Beyond T2 with three-electron density matrices: 1,2-dioxetane (C₂H₄O₂) with O1–O2 at 1.9 Å, (6e, 6o)

The model geometry is C2v, with these bond lengths in Å: C1–C2 1.52; C1–O2, C2–O1 1.44; O1–O2 1.43; C1–H1, C1–H2, C2–H3, C2–H4 1.09. Angle: H1–C1–C2 117°. Dihedrals: H1–C1–C2–O1 −113°, O2–C1–C2–O1 0°. From there O1–O2 is set to 1.9 Å, with the other exactly given coordinates fixed. H is the Coulomb Hamiltonian of 6 electrons in the 6 natural orbitals of a ¹A₁ CASSCF/6-31G solution, with 13 inner orbitals (5 a₁, 2 a₂, 2 b₁, 4 b₂) kept full. This finite model is defined by its integrals in double precision, and its lower bounds say nothing about the continuum.

Orbitals (C2v labels; main atomic weights):
1 (a₁): mixed; O 2p 60%, C 2p 36%
2 (b₂): mixed; O 2p 67%, C 2p 27%
3 (a₁): σ(O1–O2); O 2p 98%
4 (b₂): σ*(O1–O2); O 2p 98%
5 (a₁): σ*(C–O); C 2p 45%, O 2p 31%
6 (b₂): σ*(C–O); C 2p 48%, O 2p 26%

The determinant Φ with occupations |222000⟩ lies at −227.4584 hartree. E is H's lowest singlet eigenvalue, in millihartree (mEh) from there, and −E will be called the correlation energy. How much of the gap that the two-electron conditions leave do the four three-electron conditions close, and which of them matter?

Energy bounds are rounded outwards (lower ones down, upper ones up). The gaps and percentages that follow come from the printed numbers, except the last sentence's shares, which are rounded to add up to 100%.

⟨H⟩ is linear in the one- and two-electron density matrices (the moments), so its minimum under conditions that every state obeys is a lower bound, here certified in interval arithmetic. The minimizing moments are called the optimum. With annihilators a, occupations n = a†a and their total N, ⟨B†B⟩ ≥ 0 for any linear combination B of monomials aa (D), a†a† (Q) or a†a (G). For aaa (T1) or a†aa (T2), the three-electron terms cancel in ⟨B†B + BB†⟩ ≥ 0. The moments are spin-invariant, and obey the sum rules ⟨X(N − 6)⟩ = ⟨XS_z⟩ = 0 for X = 1 or a†a.

Full CI (92 ¹A₁ functions) gives a state Ψ with the leading weights |222000⟩ 0.805, |220200⟩ 0.157, |112011⟩ 0.011, |211110⟩ 0.0066, |022020⟩ 0.0034, |202020⟩ 0.0031. Ψ proves E ≤ −187.1913 and is numerically exact, so a lower bound's gap to that is its own slack. With two-electron moments alone:
conditions | E ≥ | gap | gap over −E | seconds
DQG | −195.72 | 8.5287 | 4.6% | 0.2
DQG+T1 | −190.37 | 3.1787 | 1.7% | 0.3
DQG+T1+T2 | −187.607 | 0.4157 | 0.22% | 1.4

T1 and T2 each ask only that a sum of two squares be positive. With three-electron moments as further unknowns, each square can be held positive alone: ⟨B†B⟩ ≥ 0 for B of type aaa (D3) and a†a†a† (Q3), which add up to T1, and a†aa (E3) and a†a†a (F3), which add up to T2. The sum rules, now also with X = a†a†aa, tie the 20 electron triples to the 15 pairs. The unknowns grow from 201 to 1,571, and the new conditions are matrices of these sizes, by spatial symmetry.
operators | a₁ | b₂
D3, Q3, spin 1/2 | 35 | 35
D3, Q3, spin 3/2 | 10 | 10
E3, F3, spin 1/2 | 108 | 108
E3, F3, spin 3/2 | 45 | 45

Each line below adds some of them to DQG+T1+T2. An eigenvalue is the least value of a condition's mean square over B with coefficients of norm 1, and the last column has those below −10⁻⁵ of the conditions left out, at the optimum found. That optimum is uncertified. Its three-electron moments do not enter ⟨H⟩ and need not be unique, so one violated inequality can sometimes be mended at no cost, even where the whole condition cannot.
added | E ≥ | gap over −E | share of the DQG+T1+T2 gap closed | seconds | eigenvalues
D3 and Q3 | −187.607 | 0.22% | 0% | 10 | E3 −0.0038, F3 −0.0039
E3 | −187.2381 | 0.025% | 89% | 15 | Q3 −0.00032, F3 −0.00036
F3 | −187.2313 | 0.021% | 90% | 14 | D3 −0.00032, E3 −0.00034
E3 and F3 | −187.2151 | 0.013% | 94% | 41 | –
all four | −187.2119 | 0.011% | 95% | 17 | –

With D3 and Q3, the optimum violates F3, for example on orbitals 1, 2 [mixed], 3 [σ(O1–O2)] and 5, 6 [σ*(C–O)]. Take B₁ = a†₁↑a†₅↑a₁↓, B₂ = a†₃↑a†₅↑a₃↓ and B₃ = a†₁↑a†₂↑a₆↓.
rounded mean of | Ψ | optimum
B₁†B₁ = (1−n₁↑)n₁↓(1−n₅↑) = n₁↓ − n₁↑n₁↓ − n₁↓n₅↑ + n₁↑n₁↓n₅↑ | 0.00430 | 0.00435
B₂†B₂ = (1−n₃↑)n₃↓(1−n₅↑) | 0.00367 | 0.00332
B₃†B₃ = (1−n₁↑)(1−n₂↑)n₆↓ | 0.00023 | 0.00015
B₁†B₂ = (1−n₅↑)a†₁↓a†₃↑a₃↓a₁↑ | −0.00124 | −0.00123
B₁†B₃ = (1−n₁↑)a†₁↓a†₂↑a₆↓a₅↑ | 0.00085 | 0.00075
B₂†B₃ = a†₃↓a₅↑a₃↑a†₁↑a†₂↑a₆↓ = a†₁↑a†₂↑a†₃↓a₆↓a₅↑a₃↑ | 0.00008 | 0.00058
For B = B₁ + B₂ − 3B₃, the last column gives ⟨B†B⟩ = 0.00435 + 0.00332 + 9×0.00015 − 2×0.00123 − 6×0.00075 − 6×0.00058 = −0.00142, against 0.00198 in Ψ. T2 lets this pass, because the optimum's ⟨BB†⟩ is about 8.4, which makes up for it. Imposing this 3×3 block alone gains next to nothing.

With E3, the optimum violates F3, for example on orbitals 1, 2 [mixed], 3 [σ(O1–O2)] and 5, 6 [σ*(C–O)]. Take B₁ = a†₅↑a†₆↓a₃↓, B₂ = a†₅↓a†₆↑a₃↓, B₃ = a†₁↓a†₂↑a₃↓ and B₄ = a†₁↑a†₂↓a₃↓.
rounded mean of | Ψ | optimum
B₁†B₁ = n₃↓(1−n₅↑)(1−n₆↓) = n₃↓ − n₃↓n₅↑ − n₃↓n₆↓ + n₃↓n₅↑n₆↓ | 0.81340 | 0.81332
B₂†B₂ = n₃↓(1−n₅↓)(1−n₆↑) | 0.81276 | 0.81269
B₃†B₃ = (1−n₁↓)(1−n₂↑)n₃↓ | 0.00550 | 0.00540
B₄†B₄ = (1−n₁↑)(1−n₂↓)n₃↓ | 0.00550 | 0.00537
B₁†B₂ = n₃↓a†₅↓a†₆↑a₆↓a₅↑ | −0.00521 | −0.00520
B₁†B₃ = n₃↓a†₁↓a†₂↑a₆↓a₅↑ | 0.04211 | 0.04177
B₁†B₄ = n₃↓a†₁↑a†₂↓a₆↓a₅↑ | −0.05138 | −0.05139
B₂†B₃ = n₃↓a†₁↓a†₂↑a₆↑a₅↓ | −0.05141 | −0.05143
B₂†B₄ = n₃↓a†₁↑a†₂↓a₆↑a₅↓ | 0.04204 | 0.04170
B₃†B₄ = n₃↓a†₁↑a†₂↓a₂↑a₁↓ | −0.00521 | −0.00513
For B = B₁ − B₂ − 8B₃ + 9B₄, the last column gives ⟨B†B⟩ = 0.81332 + 0.81269 + 64×0.00540 + 81×0.00537 + 2×0.00520 − 16×0.04177 − 18×0.05139 − 16×0.05143 − 18×0.04170 + 144×0.00513 = −0.01112, against 0.00644 in Ψ. T2 lets this pass, because the optimum's ⟨BB†⟩ is about 23, which makes up for it. Imposing this 4×4 block alone gains next to nothing.

With F3, the optimum violates E3, for example on orbitals 1, 2 [mixed], 4 [σ*(O1–O2)] and 5, 6 [σ*(C–O)]. Take B₁ = a†₄↓a₂↑a₁↓, B₂ = a†₄↓a₂↓a₁↑, B₃ = a†₄↓a₆↓a₅↑ and B₄ = a†₄↓a₆↑a₅↓.
rounded mean of | Ψ | optimum
B₁†B₁ = n₁↓n₂↑(1−n₄↓) = n₁↓n₂↑ − n₁↓n₂↑n₄↓ | 0.81321 | 0.81311
B₂†B₂ = n₁↑n₂↓(1−n₄↓) | 0.81258 | 0.81248
B₃†B₃ = (1−n₄↓)n₅↑n₆↓ | 0.00550 | 0.00533
B₄†B₄ = (1−n₄↓)n₅↓n₆↑ | 0.00550 | 0.00532
B₁†B₂ = (1−n₄↓)a†₁↓a†₂↑a₂↓a₁↑ | −0.00521 | −0.00515
B₁†B₃ = (1−n₄↓)a†₁↓a†₂↑a₆↓a₅↑ | 0.04211 | 0.04159
B₁†B₄ = (1−n₄↓)a†₁↓a†₂↑a₆↑a₅↓ | −0.05138 | −0.05120
B₂†B₃ = (1−n₄↓)a†₁↑a†₂↓a₆↓a₅↑ | −0.05141 | −0.05126
B₂†B₄ = (1−n₄↓)a†₁↑a†₂↓a₆↑a₅↓ | 0.04204 | 0.04155
B₃†B₄ = (1−n₄↓)a†₅↑a†₆↓a₆↑a₅↓ | −0.00522 | −0.00508
For B = B₁ − B₂ − 9B₃ + 9B₄, the last column gives ⟨B†B⟩ = 0.81311 + 0.81248 + 81×0.00533 + 81×0.00532 + 2×0.00515 − 18×0.04159 − 18×0.05120 − 18×0.05126 − 18×0.04155 + 162×0.00508 = −0.01930, against 0.00793 in Ψ. T2 lets this pass, because the optimum's ⟨BB†⟩ is about 26, which makes up for it. Imposing this 4×4 block alone gains next to nothing.

The optima can be compared with Ψ. In this selection, n with no arrow counts both spins, and S is an orbital's spin.
rounded mean of | Ψ | all four | DQG+T1+T2 | DQG
n₁ | 1.970 | 1.970 | 1.970 | 1.967
n₂ | 1.963 | 1.963 | 1.962 | 1.956
n₃ | 1.664 | 1.664 | 1.666 | 1.667
n₄ | 0.336 | 0.336 | 0.334 | 0.334
n₅ | 0.038 | 0.038 | 0.038 | 0.045
n₆ | 0.029 | 0.029 | 0.029 | 0.031
a†₄↑a†₄↓a₃↓a₃↑ | −0.367 | −0.367 | −0.365 | −0.366
a†₅↑a†₅↓a₂↓a₂↑ | −0.065 | −0.065 | −0.065 | −0.061
a†₅↑a†₅↓a₁↓a₁↑ | −0.063 | −0.063 | −0.064 | −0.070
S₅·S₆ | −0.010 | −0.010 | −0.010 | −0.009

So −187.2119 ≤ E ≤ −187.1913. The three-electron conditions divide the gap by about 0.4157/0.0206 = 20, for 12 times the run time. What is left is the sum of the certificate's squares in Ψ. In the one found, before rounding, F3 holds 50%, E3 holds 43%, Q3 holds 4% and D3 holds 3%.